Josephson array at offset charge 1/2 on the triangular lattice: moment bootstrap

On the infinite triangular lattice, each site has a phase θ and an integer charge n = −i∂/∂θ. A site has 6 neighbours. With ν = n − 1/2 and θ_ij = θ_i − θ_j,
H = ½ Σ ν_i² − 0.05 Σ_⟨ij⟩ cos θ_ij.
Bound the ground-state energy per site, e.

Bounds and proved ranges are rounded outwards (lower ends down, upper ends up). Gaps come from the rounded bounds.

A first lower bound is an uncertainty relation. Let C + iS = 0.05 Σ_j exp i(θ − θ_j) around a site, so that C² + S² ≤ 0.09. For A = ν − i(0.8)S, A†A ≥ 0 reads ν² ≥ 0.8C − 0.64S². A site's energy is at least ½ν² − ½C ≥ 0.32C² − 0.1C − 0.0288, so e ≥ −0.037. Using instead ν² ≥ 1/4 and C ≤ 0.3 gives −0.025.

Trial states give the upper bounds 0.0816 from a mean-field product with ⟨n⟩ = 0.50 and |⟨exp iθ⟩| = 0.58; 0.0804 from a product of clusters of 4 sites.

The bootstrap works with the moments of a large periodic lattice's ground state, which stays a ground state when averaged over the space group, complex conjugation, the global phase and (θ, ν) → (−θ, −ν). Let 1 be a neighbour of site 0, with a prime for another such neighbour, and average over the choices. Products are Weyl-ordered. Then
e = ½⟨ν²⟩ − 0.15⟨cos(θ₀ − θ₁)⟩.
Minimizing this under constraints that the ground state obeys gives a lower bound. For any operators O, the matrix ⟨O†O′⟩ is positive (positivity), and ⟨[H, O]⟩ = 0 (stationarity). As no O can lower the energy, the matrix G(O, O′) = ½⟨O†[H, O′] + O′†[H, O]⟩ is positive too (stability). For example,
⟨[H, ν₀ exp i(θ₀ − θ₁)]⟩ = −0.025 − (1/8)⟨cos(θ₁ − θ₁′)⟩ − ⟨ν₀ν₁ cos(θ₀ − θ₁)⟩ + ⟨ν₀² cos(θ₀ − θ₁)⟩ + 0.025⟨cos(2θ₀ − 2θ₁)⟩ + (1/8)⟨cos(2θ₀ − θ₁ − θ₁′)⟩ = 0
G(ν, ν) = 0.15⟨cos(θ₀ − θ₁)⟩
G(exp(iθ), exp(iθ)) = 1/2
G(ν exp(iθ), ν exp(iθ)) = 1/8 + (3/2)⟨ν²⟩ + 0.15⟨cos(θ₀ − θ₁)⟩
G(exp(iθ), ν exp(iθ)) = 1/4 + ⟨ν²⟩

The first rung is positivity for the operators 1, ν₀, and ν_j and exp ±iθ_0j for the 6 neighbours j of site 0. Later rungs add stationarity and stability, which grow with the moments in use, and these groups of operators (not counting any that the first rung has):
phases (19 operators): exp iθ within two steps
far (60 operators): ν and exp iθ_ij on bonds with an end within one step
two-step (54 operators): exp iθ_ik for two-step paths ijk that contain site 0
doubles (12 operators): exp 2iθ_ij on bonds at site 0
kicks (38 operators): exp iθ_i times 1, ν_i, ν_j or exp iθ_ij on the same bonds
currents (24 operators): ν_i exp ±iθ_ij there
integers: ⟨O†N(N − 1)O′⟩ is positive for phase factors O, as N = n₀ or n₀ + n_j is a whole number
Each dual certificate is checked in interval arithmetic. Its residual is controlled by a priori bounds from ⟨ν²⟩ ≤ 0.56, which holds because e is at most the energy of n = 0.

Each row keeps the earlier constraints. Where there was a choice, the first column shows the gap that each candidate would leave, and the best was taken. Gaps to 0.0804 are relative to the best trial state's gain over the state n = 0, which is 1/8 − 0.0804 = 0.0446.
gap if added | added | moments | largest matrix | e ≥ | gap | seconds (other candidates excluded)
– | first rung | 11 | 20 | −0.0197 | 224% | 0.01
phases 224%, far 222%, two-step 208%, doubles 212%, kicks 194%, currents 194%, integers 98%, stationarity 224%, stability 224% | integers | 64 | 20 | 0.0365 | 98% | 0.03
phases 98%, far 94%, two-step 87%, doubles 80%, kicks 38%, currents 43%, stationarity 98%, stability 98% | kicks | 76 | 38 | 0.0635 | 38% | 0.05
phases 31%, far 38%, two-step 37%, doubles 38%, currents 31%, stationarity 36%, stability 38% | currents | 79 | 44 | 0.0667 | 31% | 0.08
phases 23%, far 27%, two-step 22%, doubles 30%, stationarity 30%, stability 30% | two-step | 363 | 98 | 0.0705 | 22% | 0.4
phases 22%, far 22%, doubles 22%, stationarity 22%, stability 22% | far | 420 | 146 | 0.0706 | 22% | 0.9
phases 22%, doubles 22%, stationarity 21%, stability 22% | stationarity | 420 | 146 | 0.0709 | 21% | 0.9
phases 21%, doubles 21%, stability 21% | stability | 577 | 146 | 0.0710 | 21% | 2
phases 21%, doubles 21% | doubles | 658 | 158 | 0.0710 | 21% | 3
– | phases | 678 | 158 | 0.0710 | 21% | 3
The last rung has 49 stationarity equations. Its gap is 191% without integers, 26% without currents, 22% without two-step, 22% without far, 22% without stationarity and still 21% without any one of stability, kicks, doubles or phases.

Some optimal moments of the first and last rungs follow. They are uncertified, and quantities at an optimum use their unrounded values. Extremizing a moment on the last rung, with the energy held below the best trial state's, proves a range for it. A dash marks a first-rung moment that isn't in e.
moment | first rung | last rung | proved range
⟨ν²⟩ | 0.039 | 0.261 | 0.252 to 0.289
⟨cos(θ₀ − θ₁)⟩ | 0.26 | 0.39 | 0.30 to 0.43
⟨ν₀ν₁⟩ | – | −0.03 | −0.09 to 0.08
⟨cos(2θ₀ − 2θ₁)⟩ | – | 0.0004 | −0.037 to 0.058
At the last optimum, G(exp(iθ), ν exp(iθ))² ≤ G(exp(iθ), exp(iθ)) G(ν exp(iθ), ν exp(iθ)) reads 0.511² ≤ 0.500 × 0.575. In all, 0.0710 ≤ e ≤ 0.0804.

With integers, kicks, currents, two-step and far added, at other Josephson couplings:
factor | e ≥ | trial state's e | ⟨ν²⟩
1/4 | 0.1125 | 0.1151 | 0.2499 to 0.2596
1/2 | 0.0994 | 0.1043 | 0.249 to 0.274
2 | 0.004 | 0.024 | 0.25 to 0.40
4 | −0.154 | −0.120 | 0.26 to 0.59